Bounds on ground-state correlations in the t–J–V model on the square lattice with diagonal bonds at n = 3/8

Spin-½ electrons move on an infinite two-dimensional lattice, and the operators c are projected so that no site is doubly occupied. The bond vectors, in the lattice basis, are of two types:
  α (sides): (1,0), (0,1), with t = 1, V = 0.5, J = 1
  β (diagonals): (1,1), (1,−1), with t = −0.2, V = 0.1, J = 0.04
Each site has eight bonds.

  H = Σ_bonds [−t T_ij + V n_i n_j + J(S_i·S_j − (1/4) n_i n_j)],

with T_ij = Σ_σ (c†_iσ c_jσ + h.c.), n_i = n_i↑ + n_i↓ and S_i the spin at i. There are n = 3/8 electrons per site, and e is the ground-state energy per site. What can be proved about ⟨S(00)·S(11)⟩ and ⟨n(00) n(11)⟩ and about other local means, in any ground state averaged over the translations and point symmetries of H? Sites are named by position, so 10 is the site at (1,0).

Bounds and proved ranges are rounded outwards (lower ends down, upper ends up), and a tiny safety margin can shift even round values. Percentages and ratios come from the printed numbers.

Averaging also over spin rotations changes none of the means bounded here. The state's expectation values (moments) have the given density, and obey four more kinds of constraint. Minimizing and maximizing a mean over all symmetric moments that do so is a semidefinite program, whose dual certifies the range.

Positivity: ⟨O†O⟩ ≥ 0 for every O on one bond, and for all linear combinations of the following. Operators are taken from windows: those of radius 0 to 3, counted in bonds, around the sites 00 01 02 10 11 12 hold 6, 20, 42 and 72 sites. The largest supplies c_i. That of radius 0 supplies S_i; n_i; c†_i c_j; c_i c_j; ñ_i c_j; S_i c_j; S_i S_j; S_i c_l. Here a pair i, j is a bond; l is two bonds from i; ñ_i = n_i − 2/3. Adjoints and all spin components are included. Positivity is also imposed for all O on the sites 00 01 02 10 11. These involve 799 moments and give e ≥ −0.849.

Energy: a ground state lies below every trial state. Uncorrelated sites, filled at random, have energy 153/1600. A Fermi sea with one fixed spin direction on each site (a net spin of 0.19 per site) gives e ≤ −0.599. Separate strips holding 13/16 of the bonds, in matrix-product states of bond dimension 120, give e ≤ −0.697. So the moments' energy is held below −0.697.

Stationarity: ⟨[H, O]⟩ = 0 for every number-conserving O. A search among O of low degree gave no independent equations with no new moments.

Stability: the state is a ground state of H − μN for some chemical potential μ, so ⟨O†[H − μN, O]⟩ ≥ 0. This is imposed for linear combinations of one-site operators from the window of radius 0. Since μ is unknown, they have to conserve N. For Hermitian O it is the sum rule ⟨[O, [H, O]]⟩ ≥ 0:
  O = n(00) gives 4⟨T(00,01)⟩ − 0.8⟨T(00,11)⟩ ≥ 0;
  O = Sᶻ(00) gives ⟨T(00,01)⟩ − (8/3)⟨S(00)·S(01)⟩ − 0.2⟨T(00,11)⟩ − (8/75)⟨S(00)·S(11)⟩ ≥ 0.

The table has the proved ranges as constraints are added, and then as some are weakened again.
constraints | ⟨S(00)·S(11)⟩ | ⟨n(00) n(11)⟩ | seconds
single bonds and energy | −0.282 to 0.094 | 0.000 to 0.376 | <0.1
positivity and energy | −0.125 to 0.040 | 0.033 to 0.240 | 7
+ stationarity | −0.125 to 0.040 | 0.033 to 0.240 | 6
+ stability | −0.125 to 0.040 | 0.033 to 0.240 | 6
all four, with the mean-field ceiling −0.599 | −0.141 to 0.058 | 0.012 to 0.275 | 7
no energy ceiling | −0.188 to 0.094 | 0.000 to 0.376 | 5
no energy ceiling and no stability | −0.188 to 0.094 | 0.000 to 0.376 | 5
For ⟨S(00)·S(11)⟩, stationarity leaves the range as it is. With no ceiling it is 1.7 times as wide. For ⟨n(00) n(11)⟩, stationarity leaves the range as it is. With no ceiling it is 1.8 times as wide.

With all constraints, the proved ranges are these, beside uncertified values.
mean | bonds apart | proved range | best trial state | mean field
⟨T(00,01)⟩ | 1 | 0.291 to 0.479 | 0.398 | 0.386
⟨T(00,11)⟩ | 1 | −0.091 to 0.367 | 0.210 | 0.106
⟨T(00,02)⟩ | 2 | −0.168 to 0.386 | 0.104 | 0.029
⟨T(00,12)⟩ | 2 | −0.235 to 0.167 | 0.028 | −0.106
⟨S(00)·S(11)⟩ | 1 | −0.125 to 0.040 | −0.028 | 0.034
⟨S(00)·S(01)⟩ | 1 | −0.085 to 0.022 | −0.029 | 0.026
⟨S(00)·S(02)⟩ | 2 | −0.176 to 0.067 | −0.001 | 0.035
⟨S(00)·S(12)⟩ | 2 | −0.159 to 0.068 | −0.0004 | 0.034
⟨n(00) n(11)⟩ | 1 | 0.033 to 0.240 | 0.136 | 0.138
⟨n(00) n(01)⟩ | 1 | 0.026 to 0.163 | 0.099 | 0.103
⟨n(00) n(02)⟩ | 2 | 0.003 to 0.287 | 0.137 | 0.140
⟨n(00) n(12)⟩ | 2 | 0.007 to 0.299 | 0.140 | 0.138

The sign of the spin correlation is left open for ⟨S(00)·S(11)⟩, ⟨S(00)·S(01)⟩, ⟨S(00)·S(02)⟩ and ⟨S(00)·S(12)⟩. The ranges exclude the mean-field value of ⟨S(00)·S(01)⟩. The energy itself is known to 19% of the 0.793 gained over the uncorrelated sites: −0.849 ≤ e ≤ −0.697.